Handy–Bessis bounds for the asymmetric double well x⁸ − 4x⁶ − 0.5x³

A particle on the whole line has H = p² + V, with V = x⁸ − 4x⁶ − 0.5x³ and ħ = 2m = 1. V has a local minimum of −29.6 at x ≈ 1.74; a local minimum of −24.4 at x ≈ −1.72; a local maximum of 0.0163 at x ≈ −0.404. Bound the lowest level, E₀.

Bounds, including derived ones, are rounded outwards (lower ones down, upper ones up). Widths come from the printed numbers.

The lowest state has no node, so μₜ = ∫xᵗψ dx are the moments of a positive measure. For a test function h, (H − E)h = R with
  R = −h″ + (x⁸ − 4x⁶ − 0.5x³ − E)h.
At E = E₀, ∫Rψ dx = 0. Taking h = xᵗ gives
  μₜ₊₈ − 4μₜ₊₆ − 0.5μₜ₊₃ − Eμₜ − t(t − 1)μₜ₋₂ = 0
With μ₀ = 1, in terms of E, μ₁, μ₂, μ₃, μ₄, μ₅, μ₆ and μ₇,
  μ₈ = E + 0.5μ₃ + 4μ₆
  μ₉ = Eμ₁ + 0.5μ₄ + 4μ₇
  μ₁₀ = 2 + 4E + Eμ₂ + 2μ₃ + 0.5μ₅ + 16μ₆
  μ₁₁ = 6μ₁ + 4Eμ₁ + Eμ₃ + 2μ₄ + 0.5μ₆ + 16μ₇

Their Hankel matrix must be positive. For instance,
  μ₆μ₈ − μ₇² = Eμ₆ + 0.5μ₃μ₆ + 4μ₆² − μ₇² ≥ 0
Where that fails, some h has R > 0, which the integral above forbids at E₀. At E = −25,
  h = x⁶ − 10x⁴ − 40x³ + 220x² − 290x + 126
  h″ = 30x⁴ − 120x² − 240x + 440
  R = x¹⁴ − 14x¹² − 40x¹¹ + 260x¹⁰ − 130.5x⁹ − 754x⁸ + 1165x⁷ − 459x⁶ − 110x⁵ − 135x⁴ − 1063x³ + 5620x² − 7010x + 2710
R is positive, with minimum 6.5 at x ≈ 1.74. As h > 0 too, the local energy E + R/h exceeds E, and E₀ > −25 (Barta).
The table has the best bounds found as more moments are used, each with an exactly checked h. Diagonalization guides the search for E. The interval's width is relative to the first excitation energy, E₁ − E₀ ≈ 4.27.

moments up to | matrix size | E₀ | width | seconds
x⁸ | 5 | ≥ −29.7 | — | 0.02
x¹⁰ | 6 | ≥ −29.7 | — | 0.02
x¹² | 7 | ≥ −25.5 | — | 0.02
x¹⁴ | 8 | [−22.5, 0.7] | 5.4 | 0.04
x¹⁶ | 9 | [−20.1, 0.2] | 4.8 | 0.05
x²⁰ | 11 | [−17.8, −9.8] | 1.9 | 0.08
x²⁴ | 13 | [−16.8, −15.0] | 0.42 | 0.09
x²⁸ | 15 | [−16.31, −15.90] | 0.096 | 0.2
x³² | 17 | [−16.18, −16.05] | 0.030 | 0.2
x⁴⁰ | 21 | [−16.1160, −16.1078] | 0.0019 | 0.4

Any positive factor may multiply both the measure and the test function, which changes the recursion. With moments up to x²⁸, and factors scaled to the diagonalized state's size:

factor | E₀ | width
exp(−0.04x²) | [−16.33, −15.91] | 0.098
exp(−0.1x²) | [−16.35, −15.94] | 0.096
exp(−0.2x²) | [−16.38, −15.97] | 0.096
exp(−0.007x⁴) | [−16.31, −15.93] | 0.089
exp(−0.02x⁴) | [−16.31, −15.98] | 0.077
exp(−0.04x⁴) | [−16.30, −16.03] | 0.063

With the factor exp(−0.04x⁴),
  R = −h″ + 0.32x³h′ + (x⁸ − 4.0256x⁶ − 0.5x³ + 0.48x² − E)h
  μₜ₊₈ − 4.0256μₜ₊₆ − 0.5μₜ₊₃ + 0.16(2t + 3)μₜ₊₂ − Eμₜ − t(t − 1)μₜ₋₂ = 0

moments up to | E₀ with this factor | width | seconds
x⁸ | ≥ −29.0 | — | 0.02
x¹⁰ | [−27.6, 0.7] | 6.6 | 0.03
x¹² | [−24.0, −0.3] | 5.6 | 0.04
x¹⁴ | [−22.7, −0.4] | 5.2 | 0.05
x¹⁶ | [−19.3, −0.6] | 4.4 | 0.06
x²⁰ | [−17.8, −10.4] | 1.7 | 0.1
x²⁴ | [−16.41, −15.2] | 0.28 | 0.1
x²⁸ | [−16.30, −16.03] | 0.063 | 0.2
x³² | [−16.131, −16.062] | 0.016 | 0.2
x⁴⁰ | [−16.1124, −16.1084] | 9.4×10⁻⁴ | 0.4

Let E* be the lowest level for V = x⁸ − 2x⁶ − 0.5x³. With test functions exp(−0.04x⁴) h,
  R = −h″ + 0.32x³h′ + (x⁸ − 2.0256x⁶ − 0.5x³ + 0.48x² − E)h
  μₜ₊₈ − 2.0256μₜ₊₆ − 0.5μₜ₊₃ + 0.16(2t + 3)μₜ₊₂ − Eμₜ − t(t − 1)μₜ₋₂ = 0
  μ₈ = (1250E − 600μ₂ + 625μ₃ + 2532μ₆)/1250
  μ₉ = (1250Eμ₁ − 1000μ₃ + 625μ₄ + 2532μ₇)/1250
At E = −1.7,
  h = x⁴ − 10x³ + 20x² + 50x + 100
  h′ = 4x³ − 30x² + 40x + 50
  h″ = 12x² − 60x + 40
  R = x¹² − 10x¹¹ + 17.9744x¹⁰ + 70.256x⁹ + 59.488x⁸ − 101.78x⁷ − 195.8x⁶ − 24.4x⁵ − 0.9x⁴ − 27x³ + 70x² + 145x + 130
R is positive, with minimum 2.3 at x ≈ 1.24. Also h > 0, so E* > −1.7.
At E = 1.4,
  h = x² − 2.3
  h′ = 2x
  h″ = 2
  R = x¹⁰ − 4.3256x⁸ + 4.65888x⁶ − 0.5x⁵ + 1.12x⁴ + 1.15x³ − 2.504x² + 1.22
R is positive, with minimum 0.25 at x ≈ −0.771. Here h changes sign at x ≈ ±1.52. Kept only where h < 0, so that hR < 0, the test function is a trial state of energy below E, so E* < 1.4.
Moments up to x⁴⁰ put E* in [0.442952, 0.442997], and E* − E₀ in [16.55135, 16.55540].